Five charged spinless bosons on a sphere around a monopole

Five charged spinless bosons move on a continuous sphere of radius R = 1.5 bohr, pierced evenly by one flux quantum (all Landau levels, no Zeeman term). In units of R and ħ²/mR², and with kinetic momenta π, H = Σ½πᵢ² + ΣV over ten pairs, with V = 1.5/r along the chord r. E is the lowest level with L = 1/2.

Bounds are rounded outwards (lower ones down, upper ones up); a tiny safety margin can shift even round values. Gaps come from the printed numbers.

Shells l = 1/2, 3/2, 5/2, 7/2, … have energies 0.25, 1.75, 4.25, 7.75, … This symmetry first occurs in the configuration (1/2)⁴(3/2), and has 1, 1, 1, 1, 2, 1, 3, … multiplets at kinetic energies 2.75, 4.25, 5.25, 5.75, 6.75, 7.25, 8.25, … So r ≤ 2 gives E ≥ 2.75 + 10 × 0.75 = 10.25.

In Legendre polynomials 1/r = ΣPₖ and r = 4/3 − (4/5)P₁ − (4/21)P₂ − … By exchange symmetry and angular momentum J, that state and the first of some other symmetries have these numbers of pairs.
pair | J | ⟨1/r⟩ = ⟨P₀⟩ + ⟨P₁⟩ + … | ⟨r⟩ | L = 1/2 | L = 3/2 | L = 7/2 | L = 5/2
(1/2)², symmetric | 1 | 1 + 1/9 = 10/9 | 56/45 | 6 | 6 | 6 | 10
(1/2)(3/2), symmetric | 1 | 1 − 2/9 + 1/5 = 44/45 | 464/315 | 15/4 | 3 | 0 | 0
(1/2)(3/2), symmetric | 2 | 1 + 2/5 + 1/25 = 36/25 | 176/175 | 1/4 | 1 | 4 | 0
For L = 1/2, first order is 2.75 + 1.5 × (6.6667 + 3.6667 + 0.3600), so E ≤ 18.791. Bazley's V ≥ Π(ΠV⁻¹Π)⁻¹Π, with Π projecting on this configuration, puts 1/⟨r⟩ for ⟨1/r⟩, giving 2.75 + 1.5 × (4.8214 + 2.5458 + 0.2486) ≈ 14.174, but the untouched levels start at 4.25, so only that much is proved.

Projecting V + c on all products under a kinetic cut leaves the others above cut − 10c. For example 1/(V + 0.3) ≈ 0.686 − 0.346P₁ − 0.116P₂ − 0.0571P₃ − … Against Rayleigh–Ritz there, relative to the Coulomb shift 14.2:
cut | multiplets | c | lower | upper | gap | time
5.75 | 3 | 0 | 5.750 | 18.105 | 87% | 20 ms
8.25 | 7 | 0 | 8.250 | 17.738 | 67% | 40 ms
11.75 | 20 | 0 | 11.750 | 17.215 | 38% | 0.13 s
15.75 | 44 | 0 | 15.750 | 17.011 | 8.9% | 0.32 s
20.25 | 99 | 0.3 | 16.260 | 16.906 | 4.5% | 1.9 s
At the last cut c = 0 would give 16.227. Altogether 16.260 ≤ E ≤ 16.906. In the trial state's main configurations, the projected (and trial) state has weight 0.771 (0.723) in (1/2)⁴(3/2), 0.115 (0.101) in (1/2)³(3/2)², 0.021 (0.035) in (1/2)²(3/2)²(5/2), 0.022 (0.030) in (1/2)³(3/2)(5/2) and 0.025 (0.029) in (1/2)⁴(5/2), and its pairs average P₁ ≈ −0.126 (−0.130), P₂ ≈ 0.046 (0.026) and P₃ ≈ −0.012 (−0.020).

The same method encloses those other symmetries' lowest levels.
symmetry | first in | first order | lowest level | against E
L = 3/2 | (1/2)⁴(3/2) | 2.75 + 1.5 × (6.6667 + 2.9333 + 1.4400) ≈ 19.310 | [16.35, 17.04] | order undecided
L = 7/2 | (1/2)⁴(3/2) | 2.75 + 1.5 × (6.6667 + 5.7600) ≈ 21.390 | [17.00, 17.60] | 0.094 to 1.340 above
L = 5/2 | (1/2)⁵ | 1.25 + 1.5 × (11.1111) ≈ 17.917 | [14.46, 14.85] | 1.410 to 2.446 below